Local-energy lower bounds in the S sector of (Ξ⁻, K⁻, d)

Particle 1 is a xi hyperon of mass 2.677, 2 is a kaon of mass 1, and 3 is a deuteron of mass 3.799, idealized as nonrelativistic point charges in continuous space. With ħ, e and the kaon's mass set to 1,
H = p₁²/5.354 + p₂²/2 + p₃²/7.598 − 1/r₁ − 1/r₂ + 1/r₁₂,
where r₁ and r₂ are measured from particle 3 and p₃ = −p₁ − p₂.
The S sector has L = 0 and even parity. Its continuum starts at E∞ = −0.78520097…, the 1s energy of (Ξ⁻, d), whose reduced mass is about 1.570. Bound the bottom E₁ of its spectrum from below without knowing any higher level, with gaps relative to |E∞|.

Bounds are rounded outwards (lower ones down, upper ones up). Gaps come from the printed numbers, as does the final percentage, which is rounded up.

Barta's inequality. Take φ = exp(−S), which needn't be normalizable. Writing ψ = φf gives ⟨H⟩ = ∫ |φ|² Σᵢ|∇ᵢf|²/(2mᵢ) + ⟨Hφ/φ⟩, so E₁ is at least the infimum of the local energy Hφ/φ = V + Σᵢ(ΔᵢS − |∇ᵢS|²)/(2mᵢ). The poles of the potential V cancel if S's slope in each distance is exactly that pair's reduced mass times its attraction, here 1.5704019 × 1, (3799/4799) × 1 and −(2677/3677) × 1. That gives S₀ ≈ 1.57040r₁ + 0.791623r₂ − 0.728039r₁₂ and, with θᵢ the angle at particle i,
Hφ/φ ≈ −1.545 + 0.427 cos θ₁ + 0.576 cos θ₂ − 0.327 cos θ₃.
This is least on a straight line, since a stationary triangle would need all three cosines' coefficients to share a strict sign. With particle 1, 2 or 3 in the middle it is −1.723, −2.021 or −0.215, so E₁ ≥ −2.03. Dropping the repulsion and p₃² gives −1.8385, which is better. From above, 126 Hylleraas terms reach only −0.78514661, so the bound is E₁ ≤ E∞ ≤ −0.78520097.

Cubic corrections. Take S = S₀ + P/(ℓ² + r₁² + r₂²) with ℓ = 2, where the cubic P leaves those slopes unchanged wherever two particles meet. Hφ/φ is concave in P, so the best P solves a convex problem. Its terms were dropped one at a time, always the one least missed on a sample of triangles. The table admits them in the reverse order, and gives the best bound so far:
term added | E₁ ≥ | gap/|E∞|
r₁₂² | −2.03 | 1.6
r₂(r₁² − r₁₂²) | −2.03 | 1.6
r₁³ | −1.84 | 1.3
r₂³ | −1.458 | 0.86
r₁(r₂² − r₁₂²) | −1.274 | 0.62
r₁₂³ | −1.255 | 0.60
[r₁r₂(r₁ + r₂ − r₁₂) + r₁₂(r₁² + r₂²)/2] | −1.076 | 0.37
r₁₂(r₁² − r₂²) | −1.066 | 0.36
r₁² | −1.037 | 0.32
r₂² | −1.027 | 0.31
With all the terms, ℓ = 0.4 gives −1.185, ℓ = 0.9 gives −1.098, ℓ = 4 gives −1.067 and ℓ = 10 gives −1.402.

Certificates. Clearing denominators turns Hφ/φ − E into a polynomial of degree 11, and its Bernstein coefficients are checked to be nonnegative on boxes of size and shape that cover all triangles, however large. With P's coefficients rounded, which can cost a little,
P = 0.94r₁₂² − 0.85r₁³ − 0.42r₂³ − 0.42r₂(r₁² − r₁₂²) proves E₁ ≥ −1.469;
P = 0.93r₁₂² − 0.29r₁³ − 0.35r₂³ − 0.17r₁(r₂² − r₁₂²) − 0.24r₂(r₁² − r₁₂²) proves E₁ ≥ −1.277;
P = 0.88r₁² + 0.92r₁₂² − 0.88r₁³ − 0.78r₂³ − 0.5r₁₂³ − 0.88r₁(r₂² − r₁₂²) − 0.69r₂(r₁² − r₁₂²) − 0.3r₁₂(r₁² − r₂²) + 0.83[r₁r₂(r₁ + r₂ − r₁₂) + r₁₂(r₁² + r₂²)/2] proves E₁ ≥ −1.04. On a few triangles, the local energy of S₀ compares as follows with that for the last P, whose three parts use the unrounded slopes:
r₁, r₂, r₁₂ | Hφ/φ for S₀ | S's three slopes | V | terms linear in S | quadratic term | Hφ/φ
0.7, 1.4, 0.7 | −1.72 | 1.56, 0.315, −0.199 | −0.714 | 1.466 | −1.050 | −0.298
0.7, 1.4, 2.1 | −0.21 | 1.67, 0.622, −0.0245 | −1.67 | 1.87 | −0.83 | −0.63
0.7, 3.5, 2.8 | −1.72 | 1.50, −0.00520, 0.296 | −1.36 | 1.43 | −0.60 | −0.53
0.7, 3.5, 4.2 | −0.21 | 1.67, 0.216, 0.0790 | −1.47619 | 1.55676 | −0.89514 | −0.81457
1.4, 0.7, 0.7 | −2.02 | 1.22, 0.671, −0.307 | −0.71 | 1.10 | −1.10 | −0.71
2.8, 3.5, 0.7 | −1.72 | 1.34, 0.181, −0.358 | 0.79 | −0.10 | −0.86 | −0.17
3.5, 1.4, 2.8 | −1.54 | 0.581, 0.787, 0.0843 | −0.64 | 0.78 | −0.58 | −0.44
4.2, 5.6, 7 | −0.83 | 0.957, 0.249, 0.218 | −0.274 | 0.087 | −0.454 | −0.641

What holds the cubic bound down at ℓ = 2. The dual optimum (uncertified) is a distribution over the triangles where Hφ/φ is least. Each row merges nearby triangles and shows the heaviest:
weight | r₁, r₂, r₁₂
53% | 1.33, 2.35, 3.15
17% | infinitely large, as 1.00 : 1.00 : ≈ 0 (flat)
13% | ≈ 0, 1.98, 1.98 (flat)
10% | 0.628, 0.628, ≈ 0 (flat)
5% | infinitely large, as 1.00 : ≈ 0 : 1.00 (flat)
2% | 1.39, ≈ 0, 1.39 (flat)
< 1% | all others

Higher degrees. Take S = S₀ + P/(ℓ² + r₁² + r₂²)ⁿ, with P of degree 2n + 1 and ℓ from a coarse scan:
n | coefficients | ℓ | E₁ ≥ | gap/|E∞| | seconds
1 | 10 | 2 | −1.027 | 0.31 | 0.8
2 | 40 | 2 | −0.78985 | 0.0059 | 8
3 | 98 | 2 | −0.78520885 | 1.0e-5 | 100
At n = 3 the search stopped at its tolerance, 1e-5 of the energy.
So −0.78520885 ≤ E₁ ≤ −0.78520097. That doesn't decide whether the K⁻ binds, but any binding is under 0.0011% of |E∞|.